A particle in a convex hexagon

The vertices are A(3, 0), B(4, 0), C(7, 2), D(5, 3), E(1, 3) and F(0, 1). Bound the lowest eigenvalue λ of the continuum −∇² with hard walls.

Bounds are rounded outwards (lower ones down, upper ones up), and mean energies are rounded up. Gaps and errors come from the printed bounds.

Each side has a linear function d that vanishes on it, and a point's distance from it is d/|∇d|.

side | function | length | value at (3, 3/2) | length/distance
AB | d₁ = y | 1 | 3/2 | 2/3
BC | d₂ = 3y + 8 − 2x | √13 | 13/2 | 2
CD | d₃ = 11 − x − 2y | √5 | 5 | 1
DE | d₄ = 3 − y | 4 | 3/2 | 8/3
EF | d₅ = 2x + 1 − y | √5 | 11/2 | 10/11
FA | d₆ = x + 3y − 3 | √10 | 9/2 | 20/9

The area is S = 14.5, the perimeter P = 16.240, and the last column adds up to Q = 9.4646. As d₁ + d₄ = 3, the inradius is R ≤ 3/(1 + 1) ≤ 1.500. With j = 2.4048255… the first zero of J₀, the classical inequalities for convex regions give:

name | inequality | bound
Hersch | λ ≥ (π/2R)² | 1.096
Makai | λ ≥ (πP/4S)² | 0.7737
Faber–Krahn | λ ≥ πj²/S | 1.252
Pólya–Szegő | λ ≤ j²Q/2S | 1.888
Pólya | λ ≤ (πP/2S)² | 3.096

Next, |∇ψ|² = (7/9)(∂yψ)² + (2/27)(3∂xψ − ∂yψ)² + (1/27)(3∂xψ + 2∂yψ)². The longest chords in these directions are 3×(0, 1) (between B and (4, 3)), (5/3)×(3, −1) (between E and (6, 4/3)) and (11/9)×(3, 2) (between D and (4/3, 5/9)). On a chord t×v, the squared derivative along v costs at least π²/t², so λ ≥ π²(7/81 + 2/75 + 3/121) ≥ 1.360.

Barta's bound is the infimum of −∇²φ/φ for a positive φ. With φ = d₁^0.1 d₂^0.7 d₃^0.3 d₄^0.7 d₅^0.6 d₆^0.6 that ratio is

0.09/d₁² + 2.73/d₂² + 1.05/d₃² + 0.21/d₄² + 1.2/d₅² + 2.4/d₆² − 0.42/(d₁d₂) + 0.12/(d₁d₃) + 0.14/(d₁d₄) + 0.12/(d₁d₅) − 0.36/(d₁d₆) + 1.68/(d₂d₃) + 2.94/(d₂d₄) + 5.88/(d₂d₅) − 5.88/(d₂d₆) − 0.84/(d₃d₄) + 2.52/(d₃d₆) − 0.84/(d₄d₅) + 2.52/(d₄d₆) + 0.72/(d₅d₆).

Exact Bernstein coefficients on 9 triangles show it to be at least 1. At (3.1, 1.5), where d = (1.5, 6.3, 4.9, 1.5, 5.7, 4.6), it is 1.010. This bound is below Faber–Krahn's.

Crouzeix–Raviart elements prove λ₂ ≥ 2.84, so Temple's bound is mean − variance/(2.84 − mean). The trial states are d₁d₂d₃d₄d₅d₆ times a polynomial. The mean energy and variance below belong to the polynomial that is best for Temple, and Rayleigh's upper bound has its own.

degree | terms | mean | variance | Temple | Rayleigh | gap/Rayleigh | time
0 | 1 | 1.863 | 1.96 | no bound | 1.863 | – | 5 ms
1 | 3 | 1.875 | 1.562 | 0.256 | 1.804 | 86% | 5 ms
2 | 6 | 1.767 | 1.24 | 0.611 | 1.699 | 64% | 7 ms
4 | 15 | 1.828 | 0.981 | 0.858 | 1.655 | 48% | 10 ms
6 | 28 | 1.873 | 0.809 | 1.036 | 1.641 | 37% | 20 ms
8 | 45 | 1.906 | 0.7097 | 1.146 | 1.6359 | 30% | 30 ms

Lehmann–Goerisch with 866 quintic finite-element functions gives 1.632302 ≤ λ ≤ 1.632303. Measured from the latter, Temple's error at degree 8 is about 140 times Rayleigh's. At A, with 161.6°, ψ grows as r^1.11, but these polynomials as r².